Magnetization curves of an Ising model on the Kekulé-distorted honeycomb lattice, with J₁, J₂, J₃ and J₄

The infinite Kekulé-distorted honeycomb lattice has sites (0,−2), (2,−2), (−2,0), (2,0), (−2,2), (0,2), repeated with periods (7,0) and (0,7), with metric R² = x² + xy + y². Each site has a spin σ = ±1, and H = Σ J σᵢσⱼ, counting each pair once, with couplings labelled by symmetry class.

class | R² | example | pairs per site
1 | 4 | (2,0) to (0,2) | 1
2 | 9 | (2,0) to (5,0) | 1/2
3 | 12 | (−2,0) to (0,2) | 1
4 | 16 | (−2,0) to (2,0) | 1/2

Bound the least energy per site E₀ at each magnetization M from 0 to 1, for (J₁, J₂, J₃, J₄) = (5, −1, 1, 1), (3, 1, 1, 2) and (6, 1, 4, 3).

With spatial averages M = ⟨σ⟩ and C = ⟨σᵢσⱼ⟩, the energy per site is E = J₁C₁ + (1/2)J₂C₂ + J₃C₃ + (1/2)J₄C₄. An inequality that holds in every state of a small cluster can be averaged over all the cluster's symmetry images. That makes it a linear constraint on these moments in any configuration, periodic or not. Below, a, b, c, … are the values on a cluster's sites, in order, and brackets give the classes of their pairs. Coexisting domains of two structures attain the chord between their points (M, E). Kanamori's method proves a chord to be E₀ by writing E minus the chord as a sum of nonnegative terms.

For (5, −1, 1, 1), E = 5C₁ − (1/2)C₂ + C₃ + (1/2)C₄. A search of periodic cells suggests these structures, with moments (M, C₁, C₂, C₃, C₄):
I: σ = −1 only where 2x + y ≡ 2, 5, 10, 11 mod 14 (12-site cell); (0, −1, 1/3, 1, −1); E = −14/3
II: σ = −1 only where x ≡ 0 mod 7 (6-site cell); (1/3, −1/3, 1, −1/3, 1); E = −2
III: σ = −1 only where 2x − y ≡ 1, 6 mod 14 (12-site cell); (2/3, 1/3, 1, 1/3, 1/3); E = 5/3
IV: σ = +1 everywhere; (1, 1, 1, 1, 1); E = 6

On the pair a (2,0), b (0,2) [in class 1], L₁ = ⟨(1−a)(1−b)⟩ = 1 − 2M + C₁ ≥ 0.
On the 4-site cluster a (−2,0), b (2,0), c (−2,2), d (0,2) [ac, bd, cd in class 1; ad, bc in 3; ab in 4], ⟨(a+b+c+d−1)²⟩ = 5 − 8M + 6C₁ + 4C₃ + 2C₄ ≥ 1, as the sum is odd, so L₂ = 2 − 4M + 3C₁ + 2C₃ + C₄ ≥ 0.
On a (5,2), b (2,5), c (0,5), d (0,2), e (2,0), f (5,0) [bc, de, fa in 1; ab, cd, ef in 2], one of a = b, b ≠ c, c = d, d ≠ e, e = f, f ≠ a must fail. Their failure rates obey 3(1 − C₂)/2 + 3(1 + C₁)/2 ≥ 1, or L₃ = 4 + 3C₁ − 3C₂ ≥ 0.
Chord I–II is exact, as E − (8M − 14/3) = 3L₁ + (1/2)L₂ + (1/6)L₃ ≥ 0.
On the regular hexagon a (0,−2), b (2,−2), c (−2,0), d (2,0), e (−2,2), f (0,2) [ab, ac, bd, ce, df, ef in 1; ad, ae, bc, bf, cf, de in 3; af, be, cd in 4], ⟨(a+b+c+d+e+f−3)²⟩ = 15 − 36M + 12C₁ + 12C₃ + 6C₄ ≥ 1, so L₄ = 7 − 18M + 6C₁ + 6C₃ + 3C₄ ≥ 0.
Chord II–III is exact, as E − (11M − 17/3) = 4L₁ + (1/6)L₄ + (1/2)(1 − C₂) ≥ 0.
On (−2,0), (2,0) [in class 4], L₅ = ⟨(1−a)(1−b)⟩ = 1 − 2M + C₄ ≥ 0.
On (−2,0), (0,2) [in class 3], L₆ = ⟨(1−a)(1−b)⟩ = 1 − 2M + C₃ ≥ 0.
Chord III–IV is exact, as E − (13M − 7) = 5L₁ + (1/2)L₅ + L₆ + (1/2)(1 − C₂) ≥ 0.

So in a field, with energy E − hM, M = 0 for 0 < h < 8, M = 1/3 for 8 < h < 11, M = 2/3 for 11 < h < 13 and M = 1 for h > 13. A linear program at fixed M also bounds E₀, starting from the range that the one-site moment leaves each term alone (Fréchet's inequalities). The table gives its bound at the M of I, II and III as larger clusters are admitted, and the worst gap there, relative to the 14/3 by which I beats a random arrangement with the same M, which has E = 0.

M | 0 | 1/3 | 2/3 | gap
each term alone (Fréchet) | −7 | −8/3 | 5/3 | 50%
plus L on ≤ 4 sites | −5 | −2 | 5/3 | 7.1%
plus L on ≤ 6 sites | −14/3 | −2 | 5/3 | 0

For (3, 1, 1, 2), E = 3C₁ + (1/2)C₂ + C₃ + C₄. The candidates are:
V: σ = −1 only where x − y ≡ 2, 3 mod 7 (6-site cell); (0, −1, −1, 1, −1); E = −7/2
VI: σ = −1 only where 2x + y ≡ 2 mod 7 (6-site cell); (1/3, −1/3, −1/3, 1/3, −1/3); E = −7/6
VII: σ = −1 only where x − y ≡ 3 mod 7 (6-site cell); (2/3, 1/3, 1/3, 1/3, 1/3); E = 11/6
IV: M = 1, E = 11/2

On (2,0), (5,0) [in class 2], L₇ = ⟨(1−a)(1−b)⟩ = 1 − 2M + C₂ ≥ 0.
Chord V–VI is exact, as E − (7M − 7/2) = (3/2)L₁ + (1/2)L₂ + (1/2)L₅ + (1/2)L₇ ≥ 0.
Chord VI–VII is exact, as E − (9M − 25/6) = 2L₁ + (1/6)L₄ + (1/2)L₅ + (1/2)L₇ ≥ 0.
Chord VII–IV is exact, as E − (11M − 11/2) = 3L₁ + L₅ + L₆ + (1/2)L₇ ≥ 0.
So M = 0 for 0 < h < 7, M = 1/3 for 7 < h < 9, M = 2/3 for 9 < h < 11 and M = 1 for h > 11. At M = 0 the linear program's bound, with Fréchet's inequalities always kept, drops from −7/2 to −25/6 without L₂. No other single L matters there.

For (6, 1, 4, 3), E = 6C₁ + (1/2)C₂ + 4C₃ + (3/2)C₄. The candidates are:
V: M = 0, E = −4
VIII: σ = −1 only where 2x − y ≡ 1, 2, 12, 13 mod 14 (12-site cell); (1/3, −1/3, −1/3, −1/3, 1); E = −2
VII: M = 2/3, E = 4
IV: M = 1, E = 12

On (−2,0), (2,0), (0,2) [bc in 1; ac in 3; ab in 4], (b+c−a)² ≥ 1 gives L₈ = 1 + C₁ − C₃ − C₄ ≥ 0.
On the sites of L₄, ⟨(a+b+c+d+e+f−1)²⟩ = 7 − 12M + 12C₁ + 12C₃ + 6C₄ ≥ 1, so L₉ = 1 − 2M + 2C₁ + 2C₃ + C₄ ≥ 0.
Chord V–VIII is exact, as E − (6M − 4) = (1/2)L₇ + L₈ + (5/2)L₉ ≥ 0.
Chord VIII–VII is exact, as E − (18M − 8) = 3L₁ + (1/2)L₄ + L₆ + (1/2)L₇ ≥ 0.
Chord VII–IV is exact, as E − (24M − 12) = 6L₁ + (3/2)L₅ + 4L₆ + (1/2)L₇ ≥ 0.
So M = 0 for 0 < h < 6, M = 1/3 for 6 < h < 18, M = 2/3 for 18 < h < 24 and M = 1 for h > 24. At M = 0 the linear program's bound drops from −4 to −5 without L₈ and −5 without L₉. No other single L matters there.

The searches whose results were kept took 0.02 s, with candidate clusters and inequalities already listed.